The lowest δ level of OLi¹⁰⁺ at R = 0.95, by local energies

In atomic units and in the 3D continuum, one electron has h = −∇²/2 − 8/r₁ − 3/r₂, with the two centres fixed 0.95 apart. Bound its lowest energy E with angular momentum 2 about the axis.

Final and intermediate bounds are rounded outwards (lower ones down, upper ones up), with their coefficients and those of P rounded in the safe direction. Gaps come from the printed bounds.

1. The united atom. Giving the centres 8/11 and 3/11 of the kinetic energy makes h an average of two atoms of charge 11, whose lowest level here has n = 3: E ≥ −11²/18 = −121/18 ≥ −6.7223.

2. Separation. Put ξ = (r₁ + r₂)/0.95, η = (r₂ − r₁)/0.95, x = (1 − η)/2 and ψ = ρ²e^(2iφ)·(ξ + c)^σ·e^(βη − pξ)P(x), with σ = 10.45/(2p) − 3. Then hψ/ψ + 2p²/0.95² = (GP/P − f)/(2r₁r₂), where y = 1/(ξ + c),
f = σ[2pc + σ + 5 − 2(p(c² − 1) + c(σ + 2))y + (σ − 1)(c² − 1)y²] and GP = x(1 − x)(4(p² − β²)P + 4βP′ − P″) + (1 − 2x)((6β − 4.75)P − 3P′).
By Barta's inequality, P > 0 and GP ≥ P·max f prove that h, at angular momentum 2, is at least −2p²/R², with R the distance between the centres. P comes from the power series, and a polynomial is nonnegative on [0, 1] if its coefficients' running sums are. Here ρ and φ are cylindrical coordinates.
At p = 1.637, σ = 10.45/3.274 − 3 ≈ 0.19181, and c = 0.577 gives f ≤ 1.3583 − 0.0662y + 0.1035y² ≤ 1.3583 for 0 < y ≤ 1/1.577.
With β = 0.8, P = 1 − 0.44x + 0.57x² has GP − 1.3583P = 0.0117 + 0.026728x + 0.58519956x² + 4.53566676x³ − 4.65067332x⁴, with running sums 0.0117, 0.038428, 0.62362756, 5.15929432, 0.508621.
So E ≥ −2·1.637²/0.95² ≥ −5.9386.
At p = 1.619, σ = 10.45/3.238 − 3 ≈ 0.22730, and c = 0.568 gives f ≤ 1.6063 − 0.0765y + 0.1190y² ≤ 1.6063 for 0 < y ≤ 1/1.568.
With β = 0.8, P = 1 − 0.519x + 0.482x² − 0.083x³ + 0.089x⁴ has GP − 1.6063P = 0.0007 + 0.0015637x + 0.002829164x² + 0.003941544x³ + 0.53236544x⁴ + 0.214938768x⁵ − 0.705293316x⁶, with running sums 0.0007, 0.0022637, 0.005092864, 0.009034408, 0.541399848, 0.756338616, 0.0510453.
So E ≥ −2·1.619²/0.95² ≥ −5.8087.
At p = 1.6178, σ = 10.45/3.2356 − 3 ≈ 0.22969, and c = 0.567 gives f ≤ 1.62263 − 0.07650y + 0.12006y² ≤ 1.62271 for 0 < y ≤ 1/1.567.
With β = 0.8, P = 1 − 0.525x + 0.475x² − 0.092x³ + 0.078x⁴ + 0.002x⁵ + 0.01x⁶ has GP − 1.62271P = 0.00229 + 0.00478011x − 0.005925974x² + 0.00309668x³ + 0.02166474688x⁴ − 0.0127971688x⁵ + 0.20298074064x⁶ − 0.12972714112x⁷ − 0.0790910736x⁸, with running sums 0.00229, 0.00707011, 0.001144136, 0.004240816, 0.02590556288, 0.01310839408, 0.21608913472, 0.0863619936, 0.00727092.
So E ≥ −2·1.6178²/0.95² ≥ −5.8001.

3. A trial state. Take ρ²e^(2iφ)·e^(−1.54ξ)Y with Y = 1 + 0.8η + 0.5η² + 0.3η³. The volume element is (ξ² − η²)dξ dη. So for charges Z₁ and Z₂ and a decay rate w in ξ, ⟨h⟩ = 2⟨w²(ξ² − 1) + (1 − η²)Y′²/Y² − R(Z₁ + Z₂)ξ − R(Z₁ − Z₂)η⟩/(R²⟨ξ² − η²⟩), with separate averages over ξ and η. The prefactor is harmonic, so it only changes the weights. The weight (ξ² − 1)²e^(−3.08ξ) on ξ > 1 gives ⟨ξ⟩ ≈ 2.20177 and ⟨ξ²⟩ ≈ 5.28916. Also
Y² = 1 + 1.6η + 1.64η² + 1.4η³ + 0.73η⁴ + 0.3η⁵ + 0.09η⁶ and (1 − η²)Y′² = 0.64 + 1.6η + 1.8η² + 0.2η³ − 1.63η⁴ − 1.8η⁵ − 0.81η⁶.
The weight (1 − η²)²Y² has mean 11744/17325 on |η| < 1, and gives ⟨η⟩ = 697/2936, ⟨η²⟩ = 17853/95420 and ⟨(1 − η²)Y′²/Y²⟩ = 9263/14680. So
⟨h⟩ ≈ 2(1.54²·4.28916 + 0.630995 − 10.45·2.20177 − 4.75·0.237398)/(0.95²(5.28916 − 0.187099)), and ⟨h⟩ ≤ −5.7911.

Result: −5.8001 ≤ E ≤ −5.7911. Relative to the trial state's total binding, 5.7911, the gaps are 16.1% (united atom), 2.5% (P of degree 2), 0.30% (P of degree 4) and 0.16% (P of degree 6). Numerical separation gives −5.7924 (uncertified), 0.0077 above the lower bound and 0.0013 below the upper. At p = 1.6178, the best functions of ξ and η would have max f ≈ 1.611710 and min GP/P ≈ 1.629385 (uncertified), where the proof has 1.62271 for both.
With the centres' own energy 24/0.95, the total lies between 19.4630 and 19.4721, at least 23.0185 above the separated limit −32/9.

Second case. One electron has h = −∇²/2 − 8/r₁ − 3/r₂, with the two centres fixed 2.4 apart.

1. The united atom. Giving the centres 8/11 and 3/11 of the kinetic energy makes h an average of two atoms of charge 11, whose lowest level here has n = 3: E ≥ −11²/18 = −121/18 ≥ −6.72223.

2. Separation. Put ξ = (r₁ + r₂)/2.4, η = (r₂ − r₁)/2.4, x = (1 − η)/2 and ψ = ρ²e^(2iφ)·(ξ + c)^σ·e^(βη − pξ)P(x), with σ = 26.4/(2p) − 3. Then hψ/ψ + 2p²/2.4² = (GP/P − f)/(2r₁r₂), where y = 1/(ξ + c),
f = σ[2pc + σ + 5 − 2(p(c² − 1) + c(σ + 2))y + (σ − 1)(c² − 1)y²] and GP = x(1 − x)(4(p² − β²)P + 4βP′ − P″) + (1 − 2x)((6β − 12)P − 3P′).
At p = 4, σ = 26.4/8 − 3 = 0.3, and c = 0.8 gives f ≤ 3.51 − 0.24y + 0.08y² ≤ 3.51 for 0 < y ≤ 1/1.8.
With β = 2.2, P = 1 − 0.8x + 4x² has GP − 3.51P = 0.09 + 0.248x + 45.768x² + 134.272x³ − 178.56x⁴, with running sums 0.09, 0.338, 46.106, 180.378, 1.818.
So E ≥ −2·4²/2.4² = −50/9 ≥ −5.55556.
At p = 3.76, σ = 26.4/7.52 − 3 ≈ 0.51064, and c = 0.73 gives f ≤ 5.618 − 0.078y + 0.117y² ≤ 5.618 for 0 < y ≤ 1/1.73.
With β = 2.5, P = 1 − 0.88x + 1.72x² + 0.58x³ + 2.79x⁴ has GP − 5.618P = 0.022 + 0.01424x + 0.042288x² + 0.1526x³ + 147.888324x⁴ − 58.613616x⁵ − 88.025616x⁶, with running sums 0.022, 0.03624, 0.078528, 0.231128, 148.119452, 89.505836, 1.48022.
So E ≥ −2·3.76²/2.4² = −2209/450 ≥ −4.90889.
At p = 3.71, σ = 26.4/7.42 − 3 ≈ 0.55795, and c = 0.72 gives f ≤ 6.082 − 0.061y + 0.119y² ≤ 6.087 for 0 < y ≤ 1/1.72.
With β = 2.6, P = 1 − 0.83x + 1.15x² + 0.03x³ + 1.04x⁴ + 1.3x⁵ has GP − 6.087P = 0.003 + 0.06861x + 0.047938x² − 0.106138x³ + 0.087152x⁴ + 106.911464x⁵ − 69.675736x⁶ − 36.42132x⁷, with running sums 0.003, 0.07161, 0.119548, 0.01341, 0.100562, 107.012026, 37.33629, 0.91497.
So E ≥ −2·3.71²/2.4² ≥ −4.77921.
At p = 3.695, σ = 26.4/7.39 − 3 ≈ 0.57240, and c = 0.718 gives f ≤ 6.2268 − 0.0650y + 0.1186y² ≤ 6.2292 for 0 < y ≤ 1/1.718.
With β = 2.6, P = 1 − 0.88x + 1.03x² − 0.22x³ + 0.51x⁴ + 0.35x⁵ + 0.62x⁶ has GP − 6.2292P = 0.0108 + 0.013796x + 0.088376x² + 0.017135x³ − 0.032017x⁴ + 0.259413x⁵ + 52.84636x⁶ − 35.707533x⁷ − 17.094702x⁸, with running sums 0.0108, 0.024596, 0.112972, 0.130107, 0.09809, 0.357503, 53.203863, 17.49633, 0.401628.
So E ≥ −2·3.695²/2.4² ≥ −4.74064.

3. A trial state. Take ρ²e^(2iφ)·e^(−3.44ξ)Y with Y = 1 + 2.3η + 3η² + 5η³ + 4η⁴. The weight (ξ² − 1)²e^(−6.88ξ) on ξ > 1 gives ⟨ξ⟩ ≈ 1.4906027 and ⟨ξ²⟩ ≈ 2.2999442. Also
Y² = 1 + 4.6η + 11.29η² + 23.8η³ + 40η⁴ + 48.4η⁵ + 49η⁶ + 40η⁷ + 16η⁸ and (1 − η²)Y′² = 5.29 + 27.6η + 99.71η² + 226η³ + 312η⁴ + 226.4η⁵ − 161η⁶ − 480η⁷ − 256η⁸.
The weight (1 − η²)²Y² has mean about 3.07450949 on |η| < 1, and gives ⟨η⟩ ≈ 0.57319421, ⟨η²⟩ ≈ 0.38670854 and ⟨(1 − η²)Y′²/Y²⟩ ≈ 4.8437684. So
⟨h⟩ ≈ 2(3.44²·1.2999442 + 4.8437684 − 26.4·1.4906027 − 12·0.57319421)/(2.4²(2.2999442 − 0.38670854)), and ⟨h⟩ ≤ −4.71921.

Result: −4.74064 ≤ E ≤ −4.71921. Relative to the trial state's total binding, 4.71921, the gaps are 42.4% (united atom), 17.7% (P of degree 2), 4.0% (P of degree 4), 1.3% (P of degree 5) and 0.45% (P of degree 6). Numerical separation gives −4.72283 (uncertified). At p = 3.695, the best functions of ξ and η would have max f ≈ 6.22222 and min GP/P ≈ 6.31993 (uncertified), where the proof has 6.2292 for both.
With the centres' own energy 24/2.4, the total lies between 5.25936 and 5.28079, at least 8.81491 above the separated limit −32/9.